Width of the second band of the optical superlattice −8 cos 6x + 6 cos 10x

An atom on the infinite line has H = −d²/dx² + V with V = −8 cos 6x + 6 cos 10x, of period π, in recoil units. Bound the width of band 2, counting the lowest as 1.

Bounds are rounded outwards (lower ones down, upper ones up). Percentages, and bounds on the width for this V, come from the printed numbers.

V is even, so by Floquet theory gap n lies between the levels aₙ and bₙ that grow out of cos nx and sin nx. Band 2 runs from max(a₁, b₁) to min(a₂, b₂), and bounding all four as below shows that these are a₁ and b₂. Subdividing the period proves V ≥ v = −13, against −14 from the amplitudes alone.

a₁ is the lowest level among cos x, cos 3x, cos 5x, …, where
V cos x = −4 cos 5x − 4 cos 7x + 3 cos 9x + 3 cos 11x
V cos 3x = −4 cos 3x + 3 cos 7x − 4 cos 9x + 3 cos 13x
V cos 5x = −4 cos x + 3 cos 5x − 4 cos 11x + 3 cos 15x
V cos 7x = −4 cos x + 3 cos 3x − 4 cos 13x + 3 cos 17x
Twice the mean of f(H − E)g, for f and g up to cos 7x, is the matrix

  [1 − E, 0, −4, −4]
  [0, 5 − E, 0, 3]
  [−4, 0, 28 − E, 0]
  [−4, 3, 0, 49 − E]

At E = 0.09 its pivots in Gaussian elimination (exact in sign) are 0.910, 4.91, 10.3 and −0.439. As one is negative, min–max gives a₁ < 0.09. On the omitted waves H − E ≥ q² + v − E, where q ≥ 9 is the wave number. So the Schur complement is at least the matrix minus Σ uuᵀ/(q² + v − E), with u each wave's column of couplings. For the lower bound take E = −0.13:

omitted | u | denominator
cos 9x | (3, −4, 0, 0) | 81 − 13 + 0.13 = 68.13
cos 11x | (3, 0, −4, 0) | 121 − 13 + 0.13 = 108.13
cos 13x | (0, 3, 0, −4) | 169 − 13 + 0.13 = 156.13
cos 15x | (0, 0, 3, 0) | 225 − 13 + 0.13 = 212.13
cos 17x | (0, 0, 0, 3) | 289 − 13 + 0.13 = 276.13

The entries that change are
(1, 1): 1.13 − 9/68.13 − 9/108.13 ≈ 0.91467
(1, 2): 0 + 12/68.13 ≈ 0.17613
(1, 3): −4 + 12/108.13 ≈ −3.88902
(2, 2): 5.13 − 16/68.13 − 9/156.13 ≈ 4.83751
(2, 4): 3 + 12/156.13 ≈ 3.07686
(3, 3): 28.13 − 16/108.13 − 9/212.13 ≈ 27.93960
(4, 4): 49.13 − 16/156.13 − 9/276.13 ≈ 48.99493

The pivots become 0.915, 4.80, 11.3 and 0.956. As none is negative, a₁ ≥ −0.13.

b₂ is the lowest level among sin 2x, sin 4x, sin 6x, …, where
V sin 2x = 4 sin 4x − 7 sin 8x + 3 sin 12x
V sin 4x = 4 sin 2x − 3 sin 6x − 4 sin 10x + 3 sin 14x
V sin 6x = −3 sin 4x − 4 sin 12x + 3 sin 16x
V sin 8x = −7 sin 2x − 4 sin 14x + 3 sin 18x
Up to sin 8x the matrix is

  [4 − E, 4, 0, −7]
  [4, 16 − E, −3, 0]
  [0, −3, 36 − E, 0]
  [−7, 0, 0, 64 − E]

At E = 2.05 its pivots are 1.95, 5.74, 32.4 and −0.804. As one is negative, b₂ < 2.05. For the lower bound take E = 1.94:

omitted | u | denominator
sin 10x | (0, −4, 0, 0) | 100 − 13 − 1.94 = 85.06
sin 12x | (3, 0, −4, 0) | 144 − 13 − 1.94 = 129.06
sin 14x | (0, 3, 0, −4) | 196 − 13 − 1.94 = 181.06
sin 16x | (0, 0, 3, 0) | 256 − 13 − 1.94 = 241.06
sin 18x | (0, 0, 0, 3) | 324 − 13 − 1.94 = 309.06

The entries that change are
(1, 1): 2.06 − 9/129.06 ≈ 1.99026
(1, 3): 0 + 12/129.06 ≈ 0.09298
(2, 2): 14.06 − 16/85.06 − 9/181.06 ≈ 13.82219
(2, 4): 0 + 12/181.06 ≈ 0.06628
(3, 3): 34.06 − 16/129.06 − 9/241.06 ≈ 33.89869
(4, 4): 62.06 − 16/181.06 − 9/309.06 ≈ 61.94251

The pivots become 1.99, 5.78, 32.1 and 0.725. As none is negative, b₂ ≥ 1.94.

So 1.85 ≤ b₂ − a₁ ≤ 2.18. With other numbers of waves in each sector:

waves | a₁ | b₂ | uncertainty/width | time
1 | [−4.1, 1.1] | [−1.1, 4.1] | 507% | 2 ms
2 | [−1.0, 1.1] | [1.7, 2.8] | 156% | 2 ms
3 | [−0.25, 0.42] | [1.7, 2.8] | 86% | 2 ms
4 | [−0.13, 0.09] | [1.948, 2.041] | 15% | 2 ms
5 | [−0.099, −0.041] | [1.950, 2.028] | 6.6% | 2 ms
6 | [−0.0926, −0.0882] | [1.9565, 1.9662] | 0.69% | 2 ms
7 | [−0.0924, −0.0903] | [1.95719, 1.95776] | 0.13% | 2 ms
8 | [−0.09229, −0.09181] | [1.95719, 1.95775] | 0.051% | 2 ms
9 | [−0.092265, −0.092205] | [1.957211, 1.957232] | 0.0040% | 2 ms
10 | [−0.0922627, −0.0922563] | [1.9572122, 1.9572219] | 0.00079% | 2 ms

The width therefore lies in [2.0494685, 2.0494846], about 68% of the free value 4 − 1. Against b₂ ≈ 1.95721 (from a more precise calculation), the upper bound from four waves, 2.04078, is 0.08357 too high and the lower one, 1.94855, is 0.00866 too low. Using the smallest denominator throughout would leave it 0.05518 too low. Aronszajn's projection of V − v on the same waves leaves it 0.00557 too low.

A band's Wannier function is centred on x = 0 if its two edges have the same parity, and on π/2 otherwise (Kohn, Zak). Certified with up to 24 waves, and rounded outwards:

band | bottom | top | centre
1 | a₀ ≥ −1.08 | b₁ ≤ −0.28 | π/2
2 | a₁ ≥ −0.10 | b₂ ≤ 1.96 | π/2
3 | a₂ ≥ 2.68 | a₃ ≤ 4.57 | 0
4 | b₃ ≥ 12.49 | b₄ ≤ 16.49 | 0

Changing one amplitude:

amplitude of cos 10x | width of band 2
−6 | [2.04, 2.05]
0 | [2.50, 2.51]
3 | [2.27, 2.28]
6 | [2.04, 2.05]
12 | [1.62, 1.63]
18 | [1.23, 1.24]